Certified correlations of the spin-½ XYZ bond-alternating chain

Each cell n ∈ ℤ has spins aₙ and bₙ of length ½ (ħ = 1), and

H = Σₙ [aˣₙbˣₙ + 0.25 aʸₙbʸₙ + 0.8 aᶻₙbᶻₙ + 2 bˣₙaˣₙ₊₁ + 0.5 bʸₙaʸₙ₊₁ + 1.6 bᶻₙaᶻₙ₊₁].

Bound the mean of O = bˣₙaˣₙ₊₁, averaged over n, in every ground state, and then other correlations.

Bounds are rounded outwards (lower ones down, upper ones up). Widths come from the printed bounds.

The spectrum of O runs from −0.25 to 0.25. A matrix-product state of bond dimension χ = 32 has energy at most U = −1.0756 per cell. A ground state of H is a trial state for H + tΣₙO, so if that operator's energy is at least L(t), then t⟨O⟩ ≥ L(t) − U.

For t = −1, that operator is the sum of the translates of

K = 0.4 aˣ₁bˣ₁ + 0.6 aˣ₂bˣ₂ + 0.1 aʸ₁bʸ₁ + 0.15 aʸ₂bʸ₂ + 0.3 aᶻ₁bᶻ₁ + 0.5 aᶻ₂bᶻ₂ + 0.8 bˣ₁aˣ₂ + 0.2 bˣ₂aˣ₃ + 0.4 bʸ₁aʸ₂ + 0.1 bʸ₂aʸ₃ + 1.3 bᶻ₁aᶻ₂ + 0.3 bᶻ₂aᶻ₃.

The sectors of K begin at −0.8585 for even parity under Π(−1)^(s − m) and −0.8585 for odd. So ⟨O⟩ ≤ (−0.859 + 1.0756)/(−1) ≤ −0.216.

Averaged over translations, any state's density matrix on the consecutive sites a₁, b₁, a₂, b₂, a₃, b₃, a₄, b₄ (written a₁…b₄) has equal marginals on its first and last six spins. Minimizing the energy over all such matrices, at round values of t picked with hindsight from the optimization below, gives:

t | L(t) | ⟨O⟩
−1 | −0.847 | ≤ −0.228
−0.5 | −0.960 | ≤ −0.231
−0.2 | −1.0309 | ≤ −0.223
0.5 | −1.200 | ≥ −0.249
1 | −1.323 | ≥ −0.248
2 | −1.569 | ≥ −0.247

With t optimized for each side, and shown rounded, the interval closes as follows. Each row rests on separate certificates, which are not printed. At infinite t, H drops out, which leaves a bound on O alone, such as an end of its spectrum. Widths are fractions of the operator's spectral range.

best cluster tried of each length, by L(0) | L(0) | best t (lower, upper) | ⟨O⟩ | width | time
a₁b₁a₂ | −1.126 | ∞, −1.43 | −0.25 to −0.180 | 14% | 0.03 s
a₁…b₂ | −1.126 | ∞, −1.43 | −0.25 to −0.180 | 14% | 0.03 s
a₁…a₃ | −1.087 | 4.1, −0.89 | −0.249 to −0.218 | 6.2% | 0.04 s
a₁…b₃ | −1.087 | 4.1, −0.89 | −0.249 to −0.218 | 6.2% | 0.07 s
a₁…a₄ | −1.0788 | 1.4, −0.61 | −0.247 to −0.231 | 3.2% | 0.2 s
a₁…b₄ | −1.0788 | 1.4, −0.61 | −0.247 to −0.231 | 3.2% | 2 s

Without any U, a₁…b₄ allows −0.25 to 0.25; with U = −0.74999 (χ = 1), −0.25 to −0.032; with U = −1.054 (χ = 2), −0.25 to −0.208.

The same method bounds other means. The last two columns, from the density matrix that gives L(0) and from the trial state, are uncertified.

operator | spectral range | proved on a₁…b₄ | width | at L(0) | trial state
aˣₙbˣₙ | 0.5 | −0.098 to −0.050 | 9.6% | −0.074 | −0.065
aʸₙbʸₙ | 0.5 | −0.042 to −0.007 | 7.0% | −0.024 | −0.021
aᶻₙbᶻₙ | 0.5 | −0.070 to −0.029 | 8.2% | −0.049 | −0.045
bˣₙaˣₙ₊₁ | 0.5 | −0.247 to −0.231 | 3.2% | −0.240 | −0.242
bʸₙaʸₙ₊₁ | 0.5 | −0.235 to −0.207 | 5.6% | −0.223 | −0.227
bᶻₙaᶻₙ₊₁ | 0.5 | −0.240 to −0.216 | 4.8% | −0.230 | −0.233
aˣₙaˣₙ₊₁ | 0.5 | 0.046 to 0.093 | 9.4% | 0.069 | 0.061
aᶻₙaᶻₙ₊₁ | 0.5 | 0.023 to 0.062 | 7.8% | 0.042 | 0.039
aʸₙaʸₙ₊₁ | 0.5 | −0.006 to 0.025 | 6.2% | 0.009 | 0.009

The sign of ⟨aʸₙaʸₙ₊₁⟩ stays open.